Ising model on the kagome bilayer, with J₁, J₁′, J₂, J₃, J₄′ and J₄″

The infinite kagome bilayer consists of the integer points (x, y, z) with z = 0 or 1, and x and y not both even, with metric R² = x² + xy + y² + z². Each site has a spin σ = ±1, and H = Σ J σᵢσⱼ, counting each pair once, with couplings labelled by symmetry class.

class | R² | example | pairs per site
1 | 1 | (1,0,0) to (0,1,0), Δz = 0 | 2
1′ | 1 | (1,0,0) to (1,0,1), Δz = ±1 | 1/2
2 | 2 | (0,1,0) to (1,0,1) | 2
3 | 3 | (−1,0,0) to (0,1,0) | 2
4′ | 4 | (0,1,0) to (2,1,0), a site at its midpoint | 2
4″ | 4 | (−1,0,0) to (1,0,0) | 1

Bound the ground-state energy per site, E₀, for (J₁, J₁′, J₂, J₃, J₄′, J₄″) = (12, −4, 7, 6, 5, 3), (3, 3, 1, 1, 1, −1), (12, 9, 1, 7, 1, 3) and (−4, −3, −1, 1, 1, 1).

With spatial averages C = ⟨σᵢσⱼ⟩, the energy per site is E = 2J₁C₁ + (1/2)J₁′C₁′ + 2J₂C₂ + 2J₃C₃ + 2J₄′C₄′ + J₄″C₄″. An inequality that holds in every state of a small cluster can be averaged over all the cluster's symmetry images. That makes it a linear constraint on these moments in any configuration, periodic or not. Below, a, b, c, … are the values on a cluster's sites, in order, and brackets give the classes of their pairs. Each step adds a constraint that the last optimum violates, and minimizes E again. The steps were picked from a wider search, with the final certificate known.

For (12, −4, 7, 6, 5, 3), E = 24C₁ − 2C₁′ + 14C₂ + 12C₃ + 10C₄′ + 3C₄″. Term by term, E ≥ −65 at the moments (C₁, C₁′, C₂, C₃, C₄′, C₄″) = (−1, 1, −1, −1, −1, −1).
On the equilateral triangle a (1,0,0), b (0,1,0), c (1,1,0) [all pairs in class 1], ⟨(a+b+c)²⟩ = 3 + 6C₁ ≥ 1, as the sum is odd, so L₁ = 1 + 3C₁ ≥ 0. It was −2 at the last optimum; now linear programming gives E ≥ −49 at (−1/3, 1, −1, −1, −1, −1).
On the right triangle a (0,1,0), b (2,1,0), c (1,1,1) [ac, bc in class 2; ab in 4′], (a+b+c)² ≥ 1 gives L₂ = 1 + 2C₂ + C₄′ ≥ 0. It was −2; now E ≥ −35 at (−1/3, 1, 0, −1, −1, −1).
On (1,−1,0), (−1,0,0), (0,1,0) [all pairs in class 3], (a+b+c)² ≥ 1 gives L₃ = 1 + 3C₃ ≥ 0. It was −2; now E ≥ −27 at (−1/3, 1, 0, −1/3, −1, −1).
On (1,0,0), (3,0,0), (1,2,0) [ac, bc in 4′; ab in 4″], (a+b+c)² ≥ 1 gives L₄ = 1 + 2C₄′ + C₄″ ≥ 0. It was −2; now E ≥ −24 at (−1/3, 1, −1/2, −1/3, 0, −1).
On (1,0,0), (−1,1,0), (0,1,1) [ac, bc in 2; ab in 3], (a+b+c)² ≥ 1 gives L₅ = 1 + 2C₂ + C₃ ≥ 0. It was −1/3; now E ≥ −23 at (−1/3, 1, −1/3, −1/3, −1/3, −1/3).
On a (1,−1,0), b (1,0,0), c (−1,1,0), d (0,1,0), e (1,1,0) [ab, bd, be, cd, de in 1; ad, bc in 3; ae, ce in 4′; ac in 4″], ⟨(a+b+c+d+e)²⟩ = 5 + 10C₁ + 4C₃ + 4C₄′ + 2C₄″ ≥ 1, so L₆ = 2 + 5C₁ + 2C₃ + 2C₄′ + C₄″ ≥ 0. It was −4/3; now E ≥ −19 at (−1/3, 1, −1/3, −1/3, −1/3, 1).
On a (1,0,0), b (0,1,0), c (2,1,0), d (1,2,0), e (1,1,1) [ab, cd in 1; ae, be, ce, de in 2; ac, bd in 3; ad, bc in 4′], ⟨(a+b+c+d+e)²⟩ = 5 + 4C₁ + 8C₂ + 4C₃ + 4C₄′ ≥ 1, so L₇ = 1 + C₁ + 2C₂ + C₃ + C₄′ ≥ 0. It was −2/3; now E ≥ −50/3 at (−1/3, 1, −1/2, 0, 1/3, −1).
On (1,0,0), (0,1,0), (1,0,1) [ab in 1; ac in 1′; bc in 2], (b+c−a)² ≥ 1 gives L₈ = 1 − C₁ − C₁′ + C₂ ≥ 0. It was −1/6; now E ≥ −49/3 at (−1/3, 1, −1/3, −1/3, 1/3, −1/3).
On a (0,−1,0), b (−1,0,0), c (1,0,0), d (−1,1,0), e (0,1,0) [ab, bd, ce, de in 1; ac, ad, be, cd in 3; ae, bc in 4″], ⟨(a+b+c+d+e)²⟩ = 5 + 8C₁ + 8C₃ + 4C₄″ ≥ 1, so L₉ = 1 + 2C₁ + 2C₃ + C₄″ ≥ 0. It was −2/3; now E ≥ −47/3 at (−1/3, 1, −1/3, 0, 0, −1/3).
The certificate is E + 47/3 = (8/3)L₁ + 2L₆ + 6L₇ + 2L₈ + L₉, in which no term is negative. From above, a search of periodic cells suggests σ = −1 only at (1,−2,0), (3,−2,0), (3,−1,0), (1,0,0), (0,1,0), (2,1,0), (3,1,0), (0,3,0), (1,3,0), (3,3,0), (1,4,0), (2,5,0), (1,−2,1), (3,−2,1), (3,−1,1), (1,0,1), (0,1,1), (2,1,1), (3,1,1), (0,3,1), (1,3,1), (3,3,1), (1,4,1), (2,5,1), with periods (4,0,0), (−4,8,0) (48-site cell). Per cell 64 of 96, 0 of 24, 64 of 96, 48 of 96, 48 of 96 and 32 of 48 pairs are antiparallel, which matches the optimum, so E₀ = −47/3.
Relative to the ordering energy (a uniformly random configuration’s energy minus this one’s), 47/3, the gap went 315%, 213%, 123%, 72%, 53%, 47%, 21%, 6.4%, 4.3%, 0, and dropping one constraint reopens it to 34% (L₁), 11% (L₆), 21% (L₇), 2.1% (L₈) or 4.3% (L₉). For general couplings the multipliers are (2J₁ + 2J₂ − 3J₃ − 3J₄′ + J₄″)/3 on L₁, J₄′ + J₄″ − J₃ on L₆, 2J₃ − 2J₄″ on L₇, 2J₂ − 4J₃ + 4J₄″ on L₈, J₃ − J₄′ on L₉ and (8J₃ − J₁′ − 4J₂ − 8J₄″)/2 on (1 − C₁′). Varying J₄′ alone, the proof holds for 3 ≤ J₄′ ≤ 6. Below 3 the structure is beaten by σ = −1 only at (1,−2,0), (1,0,0), (0,1,0), (0,3,0), (1,3,0), (0,5,0), (1,−2,1), (1,0,1), (0,1,1), (0,3,1), (1,3,1), (0,5,1), with periods (2,0,0), (−4,8,0) (24-site cell), with moments (−1/3, 1, −1/3, −1/3, 1/3, 1/3). Above 6 it is beaten by σ = −1 only where 2x + y ≡ 0, 3 mod 4 (12-site cell), with moments (−1/3, 1, −1/3, 1/3, −1/3, −1/3).

For (3, 3, 1, 1, 1, −1), E = 6C₁ + (3/2)C₁′ + 2C₂ + 2C₃ + 2C₄′ − C₄″. With L₁ to L₉, E ≥ −35/6 at (−1/3, −1, 0, −1/3, −1/3, 1).
On the sites of L₈, (a+b+c)² ≥ 1 gives L₁₀ = 1 + C₁ + C₁′ + C₂ ≥ 0. It was −1/3; now E ≥ −75/14 at (−1/7, −1, 1/7, −1/3, −17/21, 1).
On (1,0,0), (0,1,0), (2,1,0) [ab in 1; ac in 3; bc in 4′], (a+b+c)² ≥ 1 gives L₁₁ = 1 + C₁ + C₃ + C₄′ ≥ 0. It was −2/7; now E ≥ −16/3 at (−1/3, −2/3, 0, −1/3, −1/3, 1).
On a (1,0,0), b (0,1,0), c (1,1,0), d (2,1,0), e (1,2,0) [ab, ac, bc, cd, ce, de in 1; ad, be in 3; ae, bd in 4′], ⟨(a+b+c+d+e)²⟩ = 5 + 12C₁ + 4C₃ + 4C₄′ ≥ 1, so L₁₂ = 1 + 3C₁ + C₃ + C₄′ ≥ 0. It was −2/3; now E ≥ −9/2 at (0, −1, 0, −1/3, −2/3, 1).
The certificate is E + 9/2 = (1/2)L₇ + L₁₀ + (3/2)L₁₂ + (1/2)(1 + C₁′) + (1 − C₄″). Take σ = −1 only at (1,0,0), (3,0,0), (0,1,0), (3,1,0), (0,3,0), (1,3,0), (1,1,1), (2,1,1), (1,2,1), (3,2,1), (2,3,1), (3,3,1), with periods (4,0,0), (0,4,0) (24-site cell). Per cell 24 of 48, 12 of 12, 24 of 48, 24 of 48, 48 of 48 and 0 of 24 pairs are antiparallel, and the moments are (0, −1, 0, 0, −1, 1), so E₀ = −9/2.
Relative to the ordering energy, 9/2, the gap went 30%, 19%, 19%, 0, and dropping one constraint reopens it to 1.9% (L₇), 15% (L₁₀) or 19% (L₁₂). The simpler choice of σ = −1 only at (1,0,0), (0,1,0), (0,3,0), (1,1,1), (1,2,1), (1,3,1), with periods (2,0,0), (−2,4,0) (12-site cell) has moments (−1/3, −1, 1/3, −1/3, 1/3, 1), so the certificate's nonzero term is L₇ = 4/3, and it lies (1/2)·(4/3) = 2/3 above the lower bound.

For (12, 9, 1, 7, 1, 3), E = 24C₁ + (9/2)C₁′ + 2C₂ + 14C₃ + 2C₄′ + 3C₄″. With L₁ to L₁₂, E ≥ −89/6 at (−1/3, −1, 1/3, −1/3, 1/3, 1/3).
The certificate is E + 89/6 = (10/3)L₁ + 2L₃ + 3L₉ + 2L₁₀ + 2L₁₂ + (5/2)(1 + C₁′). Take σ = −1 only at (1,−2,0), (1,0,0), (0,1,0), (0,3,0), (1,3,0), (0,5,0), (0,−1,1), (1,−1,1), (1,1,1), (1,2,1), (1,4,1), (1,5,1), with periods (2,0,0), (−4,8,0) (24-site cell). Per cell 32 of 48, 12 of 12, 16 of 48, 32 of 48, 16 of 48 and 8 of 24 pairs are antiparallel, which matches the optimum, so E₀ = −89/6.
Relative to the ordering energy, 89/6, dropping one constraint reopens the gap to 15% (L₁), 13% (L₃), 22% (L₉), 9.0% (L₁₀) or 4.5% (L₁₂). As C₄′ = 1/3 − L₁ − (1/3)L₃ + L₁₂, any configuration within ε of E₀ has 1/3 − (3/10)ε ≤ C₄′ ≤ 1/3 + (1/2)ε.

For (−4, −3, −1, 1, 1, 1), E = −8C₁ − (3/2)C₁′ − 2C₂ + 2C₃ + 2C₄′ + C₄″. With L₁ to L₁₂, E ≥ −79/6 at (1, 1, 1, −1/3, −1, 1).
On (1,0,0), (−1,1,0), (0,1,0) [ac, bc in 1; ab in 3], (a+b−c)² ≥ 1 gives L₁₃ = 1 − 2C₁ + C₃ ≥ 0. It was −4/3; now E ≥ −21/2 at (1, 1, 1, 1, −1, 1).
On (0,1,0), (1,1,0), (2,1,0) [ab, bc in 1; ac in 4′], (a−b+c)² ≥ 1 gives L₁₄ = 1 − 2C₁ + C₄′ ≥ 0. It was −2; now E ≥ −17/2 at (1, 1, 1, 1, 1, −1).
On (−1,0,0), (1,0,0), (0,1,0) [bc in 1; ac in 3; ab in 4″], (a+b−c)² ≥ 1 gives L₁₅ = 1 − C₁ − C₃ + C₄″ ≥ 0. It was −2; now E ≥ −115/14 at (3/7, 1, 1, −1/7, −1/7, −5/7).
On the sites of L₂, (a+b−c)² ≥ 1 gives L₁₆ = 1 − 2C₂ + C₄′ ≥ 0. It was −8/7; now E ≥ −99/14 at (3/7, 1, 3/7, −1/7, −1/7, −5/7).
On a (0,−1,0), b (1,−1,0), c (2,−1,0), d (−1,0,0), e (1,0,0), f (−1,1,0), g (0,1,0), k (1,1,0) [ab, ad, bc, be, ce, df, eg, ek, fg, gk in 1; ae, af, bd, bg, ck, dg, ef in 3; ac, bk, cg, fk in 4′; ag, bf, de in 4″; ak, cd, cf, dk in a further class 6, with R² = 7], ⟨(a+b+c−d−2e+f+g+k)²⟩ = 11 − 12C₁ − 6C₃ + 8C₄′ + 8C₄″ ≥ 1, so L₁₇ = 5 − 6C₁ − 3C₃ + 4C₄′ + 4C₄″ ≥ 0. It was −4/7; now E ≥ −7 at (1/2, 1, 1/2, 0, 0, −1/2).
On (3,0,0), (0,1,0), (1,3,0) [all pairs in class 6], (a+b+c)² ≥ 1 gives 1 + 3C₆ ≥ 0. On a (0,−1,0), b (−1,0,0), c (1,0,0), d (−2,1,0), e (0,1,0) [ab, bd, ce in 1; ac, be in 3; ad, de in 4′; ae, bc in 4″; cd in 6], ⟨(a−b−c+d+e)²⟩ = 5 − 6C₁ − 4C₃ + 4C₄′ + 4C₄″ − 2C₆ ≥ 1, so 2 − 3C₁ − 2C₃ + 2C₄′ + 2C₄″ − C₆ ≥ 0. Adding these two with weights 1 and 3 cancels C₆ and leaves L₁₈ = 7 − 9C₁ − 6C₃ + 6C₄′ + 6C₄″ ≥ 0. It was −1/2; now E ≥ −125/18 at (5/9, 1, 5/9, 1/9, 1/9, −1/3).
The certificate is E + 125/18 = 3L₁₃ + (1/3)L₁₄ + (1/3)L₁₅ + L₁₆ + (1/9)L₁₈ + (3/2)(1 − C₁′). Take σ = +1 only at (−1,−1,0), (0,−1,0), (1,−1,0), (2,−1,0), (−1,0,0), (1,0,0), (−1,1,0), (0,1,0), (1,1,0), (4,1,0), (−1,2,0), (1,4,0), (−1,−1,1), (0,−1,1), (1,−1,1), (2,−1,1), (−1,0,1), (1,0,1), (−1,1,1), (0,1,1), (1,1,1), (4,1,1), (−1,2,1), (1,4,1), with periods (6,0,0), (0,6,0) (54-site cell). Per cell 24 of 108, 0 of 27, 24 of 108, 48 of 108, 48 of 108 and 36 of 54 pairs are antiparallel, which matches the optimum, so E₀ = −125/18.
Relative to the ordering energy, 125/18, the gap went 90%, 51%, 22%, 18%, 1.8%, 0.80%, 0, and dropping one constraint reopens it to 51% (L₁₃), 3.2% (L₁₅), 16% (L₁₆) or 0.80% (L₁₈). Dropping just L₁₄ costs nothing. For general couplings the multipliers are 2J₃ + J₄″ on L₁₃, (−4J₁ − J₂ − 8J₃ − 2J₄′ − 6J₄″)/3 on L₁₄, (−4J₁ − 4J₂ − 8J₃ − 8J₄′ − 3J₄″)/3 on L₁₅, −J₂ on L₁₆, (2J₁ + 2J₂ + 4J₃ + 4J₄′ + 3J₄″)/9 on L₁₈ and −J₁′/2 on (1 − C₁′). Varying J₄″ alone, the proof holds for 2/3 ≤ J₄″ ≤ 7/6. Below 2/3 the structure is beaten by σ = +1 everywhere, with moments (1, 1, 1, 1, 1, 1).

The searches whose results were kept took 0.2 s, with candidate clusters and inequalities already listed.